A particle on a bow tie with two leads

A particle hops with amplitude −1 along the bonds 1–2, 1–3, 2–3, 3–4, 3–5, 4–5, and along semi-infinite chains: one at site 2 and one at site 3. The graph's sites have energies ε, and the chains' sites 0. Is the bottom of the spectrum, E₀, a bound state below the band edge −2?
  (a) ε = (1, 3, 0, 2, 0)
  (b) ε = (1, 0, 0, 1, 1)
  (c) ε = (−1, 1, 1, −1, −1)

Bounds are rounded outwards (lower ones down, upper ones up). Percentages come from the rounded numbers as printed.

(a) No hopping is positive, so for any positive ψ, H minus the ratios Hψ/ψ is a sum of squares. The least ratio is therefore a lower bound, even if ψ is not normalizable. Let ψ change by a factor x with each step out along a chain, where the ratio is then −x − 1/x. With x = 7/12 and ψ = (12, 9, 29, 11, 18), Hψ on the graph is
  12 − 9 − 29 = −26, 27 − 12 − 29 − 21/4 = −77/4, −12 − 9 − 11 − 18 − 203/12 = −803/12, 22 − 29 − 18 = −25, −29 − 11 = −40
The least ratio is −803/348 there and −193/84 outside, so E₀ ≥ −803/348 ≥ −2.3075.

For an upper bound, take x = 3/5 and ψ = (3, 2, 8, 3, 5). A chain at site i has the amplitudes ψᵢx, ψᵢx², …, which add ψᵢ²x²/(1 − x²) to the squared norm and −2ψᵢ²x/(1 − x²) to the energy. Over the chains Σψᵢ² = 68, so ⟨H⟩ = [−2(6 + 24 + 16 + 24 + 40 + 15) + 9 + 12 + 18 − 68·(15/8)]/[111 + 68·(9/16)] = −1354/597 ≤ −2.2680. As that is below −2, the particle binds.

Hence −2.3075 ≤ E₀ ≤ −2.2680, a gap of 15% of the trial state's binding energy (2.268 − 2 = 0.268). Numerically (uncertified) E₀ ≈ −2.2729, so the lower bound has 88% of the slack.

(b) With x = 1/2 and ψ = (14, 21, 28, 11, 11), Hψ is
  14 − 21 − 28 = −35, −14 − 28 − 21/2 = −105/2, −14 − 21 − 11 − 11 − 14 = −71, 11 − 28 − 11 = −28, 11 − 28 − 11 = −28
The least ratio is −28/11 there and −5/2 outside, so E₀ ≥ −28/11 ≥ −2.5455.

For an upper bound, take x = 1/2 and ψ = (4, 6, 8, 3, 3). Over the chains Σψᵢ² = 100, so ⟨H⟩ = [−2(24 + 32 + 48 + 24 + 24 + 9) + 16 + 9 + 9 − 100·(4/3)]/[134 + 100·(1/3)] = −632/251 ≤ −2.5179. As that is below −2, the particle binds.

Hence −2.5455 ≤ E₀ ≤ −2.5179, a gap of 5.3% of the trial state's binding energy (2.5179 − 2 = 0.5179). Numerically E₀ ≈ −2.5190, so the lower bound has 96% of the slack.

(c) With x = 2/5 and ψ = (19, 12, 23, 25, 25), Hψ is
  −19 − 12 − 23 = −54, 12 − 19 − 23 − 24/5 = −174/5, 23 − 19 − 12 − 25 − 25 − 46/5 = −336/5, −25 − 23 − 25 = −73, −25 − 23 − 25 = −73
The least ratio is −336/115 there and −29/10 outside, so E₀ ≥ −336/115 ≥ −2.9218.

For an upper bound, take x = 2/5 and ψ = (6, 4, 8, 9, 9). Over the chains Σψᵢ² = 80, so ⟨H⟩ = [−2(24 + 48 + 32 + 72 + 72 + 81) − 36 + 16 + 64 − 81 − 81 − 80·(20/21)]/[278 + 80·(4/21)] = −8948/3079 ≤ −2.9061. As that is below −2, the particle binds.

Hence −2.9218 ≤ E₀ ≤ −2.9061, a gap of 1.7% of the trial state's binding energy (2.9061 − 2 = 0.9061). Numerically E₀ ≈ −2.9070, so the lower bound has 94% of the slack.